Barta bounds for the 4fφ level of ClLi¹⁹⁺ at R = 1.5

An electron in ℝ³ has H = −½Δ − 17/r_A − 3/r_B in atomic units, with A and B fixed 1.5 apart. With ξ = (r_A+r_B)/1.5 and η = (r_B−r_A)/1.5, 4fφ is ρ³e^(3iφ)f(ξ)g(η), in cylindrical ρ and φ, where f has no node and g has no node. We enclose its energy E without any integral.

Bounds are rounded outwards (lower ones down, upper ones up). Gaps come from the printed bounds.

The atomic ψ = ρ³e^(3iφ)exp(−(17/4)r_A) has Hψ/ψ = −289/32 − 3/r_B, which has no floor. With both cusps, ρ³e^(3iφ)exp(−(17/4)r_A − (3/4)r_B) has Hψ/ψ = −149/16 − (51/16)cos θ, where AB subtends θ at the electron, so −25/2 ≤ E ≤ −49/8.

For E = −(8/9)p², 2r_Ar_B(H−E) acts on fg as the sum of
X = −(ξ²−1)∂² − 8ξ∂ + p²(ξ²−1) − 30ξ and Y = −(1−η²)∂² + 8η∂ + p²(1−η²) − 21η.
X's lowest eigenvalue α and Y's lowest β grow with p and cancel at 4fφ, so α + β ≥ 0 at some p proves E ≥ −(8/9)p². By Barta's inequality they lie within the ranges of Xf/f and Yg/g for positive trial functions.

From below, take p = 3.495, t = (ξ−1)/(ξ+1) in [0,1), and f = (ξ+1)^(0.3) e^(−3.495ξ)h(t). Then Xf/f has the term (6.99×4.3 − 30)ξ ≥ 0.057, and the rest is −3.297 − 0.99t − [t(1−t)²h″ + (4 − 15.38t − 2.6t²)h′]/h. Put h = exp(∫v dt) with v = 0.06. That makes the rest
−3.537 − 0.0708t + 0.1632t² − 0.0036t³,
whose turning and end values are −3.5370 at t = 0, −3.5447 at 0.22 and −3.4482 at 1. Adding the ξ term's 0.057, α ≥ −3.488.
Put g = exp(∫v dη) with v = 2.69 + 0.51η. Then Yg/g = 12.2150 − 21η − 12.2150η² − (1−η²)(7.7461 + 2.7438η + 0.2601η²) + 8η(2.69 + 0.51η)
= 4.4689 − 2.2238η − 0.6490η² + 2.7438η³ + 0.2601η⁴,
whose turning and end values are 3.5600 at η = −1, 5.0991 at −0.46, 3.5256 at 0.58 and 4.6000 at 1. So β ≥ 3.525, α + β ≥ 0.037, and E ≥ −(8/9)(3.495)² ≥ −10.858. Here and below, coefficients are shown rounded, but each step and value uses the exact ones.

From above, take p = 3.47, and f = (ξ+1)^(0.32) e^(−3.47ξ)h(t). Then Xf/f has the term (6.94×4.32 − 30)ξ ≤ −0.0192, and the rest is −3.5008 − 1.0624t − [t(1−t)²h″ + (4 − 15.24t − 2.64t²)h′]/h. Put h = exp(∫v dt) with v = 0.06. That makes the rest
−3.7408 − 0.1516t + 0.1656t² − 0.0036t³,
whose turning and end values are −3.7408 at t = 0, −3.7758 at 0.46 and −3.7304 at 1. Adding the ξ term's −0.0192, α ≤ −3.749.
Put g = exp(∫v dη) with v = 2.9 + 0.18η. Then Yg/g = 12.0409 − 21η − 12.0409η² − (1−η²)(8.59 + 1.044η + 0.0324η²) + 8η(2.9 + 0.18η)
= 3.4509 + 1.156η − 2.0433η² + 1.044η³ + 0.0324η⁴,
whose turning and end values are −0.7600 at η = −1, 3.6543 at 0.42, 3.6151 at 0.83 and 3.6400 at 1. So β ≤ 3.655, α + β ≤ −0.094, and E ≤ −(8/9)(3.47)² ≤ −10.703.

At p = 3.495, α's floor −3.488 becomes −4.23 without the coefficient 0.06. At p = 3.495, β's floor 3.525 becomes −16.92 without the coefficient 2.69 and −0.52 without the coefficient 0.51. Without (ξ+1)^(0.3), Xf/f would fall like −2.04ξ and give no bound.

Tuning p and the polynomials in the two exponents, of the listed degrees in t and η, gives these bounds on E. It starts from a fit to the finite-difference results below. The slack is how far the floors lie under α and β at the true p.
degrees | lower | upper | gap/(−E) | slack under α, β | time
0, 0 | −28.9 | −4.8 | 224% | 0.8, 25 | 3 ms
0, 1 | −12.6 | −10.6 | 19% | 0.8, 4 | 20 ms
1, 2 | −10.832 | −10.741 | 0.85% | 0.001, 0.2 | 50 ms
1, 3 | −10.775 | −10.752 | 0.21% | 0.001, 0.03 | 50 ms
2, 4 | −10.7634 | −10.7623 | 0.010% | 0.0001, 0.002 | 70 ms
3, 6 | −10.7625654 | −10.7625599 | 5.1×10⁻⁵% | <10⁻⁶, 6×10⁻⁶ | 90 ms

Finite differences, uncertified, give E ≈ −10.7626 and α = −β ≈ −3.663. At degree 2, the best Yg/g touches its floor at −1.00 (weight 0.05) and 0.56 (weight 0.95), the weights being the Lagrange multipliers of the search for the highest floor. As a distribution these have ⟨η⟩ = 0.48 and ⟨η²⟩ = 0.35, against the true 0.51 and 0.31.